Band bottom of a hexagonal array of antidots with space group P31m

A particle in the infinite continuum has H = −∇²/(4π²) + V. The cell is spanned by two unit vectors 120° apart and a perpendicular one of length 1. With centres in fractional coordinates, V = 12 in balls of radius 0.17 centred at (0, 3/4, 1/2), (1/4, 1/4, 1/2) and (3/4, 0, 1/2); V = 25 in balls of radius 0.13 centred at (1/3, 2/3, 1/4) and (2/3, 1/3, 1/4); and V = 0 elsewhere. Bound its least energy E₀.

Bounds are rounded outwards (lower ones down, upper ones up), and each term in a sum's upper bound is rounded up. Percentage widths come from the printed numbers.

The balls fill f = 3×(4π/3)×0.17³/(√3/2) ≈ 0.07128957 and 2×(4π/3)×0.13³/(√3/2) ≈ 0.02125289 of the cell. So ⟨V⟩ ≈ 1.3868, its variance is σ² ≈ 21.6255, and 0 ≤ E₀ ≤ 1.39. Wave vectors are listed in the reciprocal basis, so exp(2πi G·r) is periodic for integers G = (h, j, l), and |G|² = (4/3)[h² + hj + j² + 0.75l²]. The ground state is periodic, and every wave but the constant has kinetic energy t = |G|² ≥ 1. Temple's bound fails, since 1 doesn't exceed ⟨V⟩. Capping all those t at 1 lowers H to 1 + V minus the projector on the constant. So E is a lower bound if 1 + V − E is positive, with harmonic mean at least 1. At E = 0.08 that mean is 1/(0.07128957/12.92 + 0.02125289/25.92 + 0.90745754/0.92) ≈ 1.007.

The Fourier coefficients are V(G) = Σ V f F S, where F = 3(sin x − x cos x)/x³ at x = 2π|G| × radius, and S is the mean of exp(−2πi G·r) over the centres. Let w sum |V(G)|² over a set of equivalent G, so that by Parseval the w total σ². Off the constant, H ≥ t, so by the Schur complement any E below 1 with Σ w/(t − E) ≤ ⟨V⟩ − E is a lower bound. Try E = −1.91, with F and w calculated from unrounded values:

G | count | t | x | F | S | w | w/(t + 1.91) ≤
(0, 0, 1) | 2 | 1 | 1.07, 0.82 | 0.890, 0.935 | −1, −i | 1.654 | 0.569
(1, 0, 0) | 6 | 4/3 | 1.23, 0.94 | 0.856, 0.914 | 0.333, −0.5 | 1.02×10⁻⁵ | 0.001
(1, 0, 1) | 12 | 7/3 | 1.63, 1.25 | 0.758, 0.853 | −0.333, 0.5i | 1.176 | 0.278
(1, 1, 0) | 6 | 4 | 2.14, 1.63 | 0.612, 0.757 | −0.333 + 0.667i, 1 | 1.043 | 0.177
(0, 0, 2) | 2 | 4 | 2.14, 1.63 | 0.612, 0.757 | 1, −1 | 0.0294 | 0.005
(2, −1, 1) | 6 | 5 | 2.39, 1.83 | 0.534, 0.704 | 0.333 + 0.667i, −i | 0.168 | 0.025
(1, 1, 1) | 6 | 5 | 2.39, 1.83 | 0.534, 0.704 | 0.333 − 0.667i, −i | 2.9025 | 0.421
(2, 0, 0) | 6 | 16/3 | 2.47, 1.89 | 0.510, 0.687 | −0.333, −0.5 | 0.6446 | 0.089
(1, 0, 2) | 12 | 16/3 | 2.47, 1.89 | 0.510, 0.687 | 0.333, 0.5 | 1.289 | 0.178

The remaining 12.719, or 59% of σ², has t ≥ 19/3 and adds at most 1.543. The total, 3.286, is under ⟨V⟩ − E ≥ 3.296, so E₀ ≥ −1.91, which is worse than 0.08, and even than min V.

Now keep all waves below t = Λ, and write [g] for a function's matrix in them. Schur's bound subtracts ([V²] − [V]²)/(Λ − E) from [V]. Capping the kinetic energy at Λ replaces [V] by [1/(Λ + V − E)]⁻¹ − Λ + E, since a positive g is at least [1/g]⁻¹. Either way, E is a lower bound if t plus that matrix has no eigenvalue below E.

waves | Λ | Ritz (upper) | Schur | capped | width/(⟨V⟩ − E₀) | time
1 | 1 | 1.39 | −3.47 | 0.08 | 123% | 5 ms
21 | 4 | 0.45 | −4.75 | 0.22 | 22% | 8 ms
59 | 19/3 | 0.351 | −3.169 | 0.261 | 8.4% | 18 ms
145 | 12 | 0.332 | 0.203 | 0.289 | 4.0% | 76 ms
405 | 25 | 0.326 | 0.288 | 0.304 | 2.1% | 0.96 s
1057 | 44 | 0.3202 | 0.3078 | 0.3108 | 0.88% | 12 s

So 0.3108 ≤ E₀ ≤ 0.3202. The table's percentages take ⟨V⟩ − E₀ as 1.0666. From 145 waves on, the width falls about as Λ^−1.2. The Ritz state has kinetic energy 0.24, and 0.42% and 0.10% of its weight in the two sets of balls, which fill 7.1% and 2.1%.

Second-order perturbation theory has Σw/t ≈ 1.654 + 8×10⁻⁶ + 0.504 + 0.261 + 0.007 + 0.034 + 0.581 + 0.121 + 0.242, plus at most 2.009. Its energy, in [−4.03, −2.01], is provably too low.

At other strengths:

V scaled by | ⟨V⟩ | capped, one wave | E₀ from 405 waves
−1 | −1.39 | −24.03 | [−16.5, −14.9]
0.25 | 0.35 | 0.07 | [0.187, 0.192]
1 | 1.39 | 0.08 | [0.304, 0.326]
4 | 5.55 | 0.09 | [0.363, 0.422]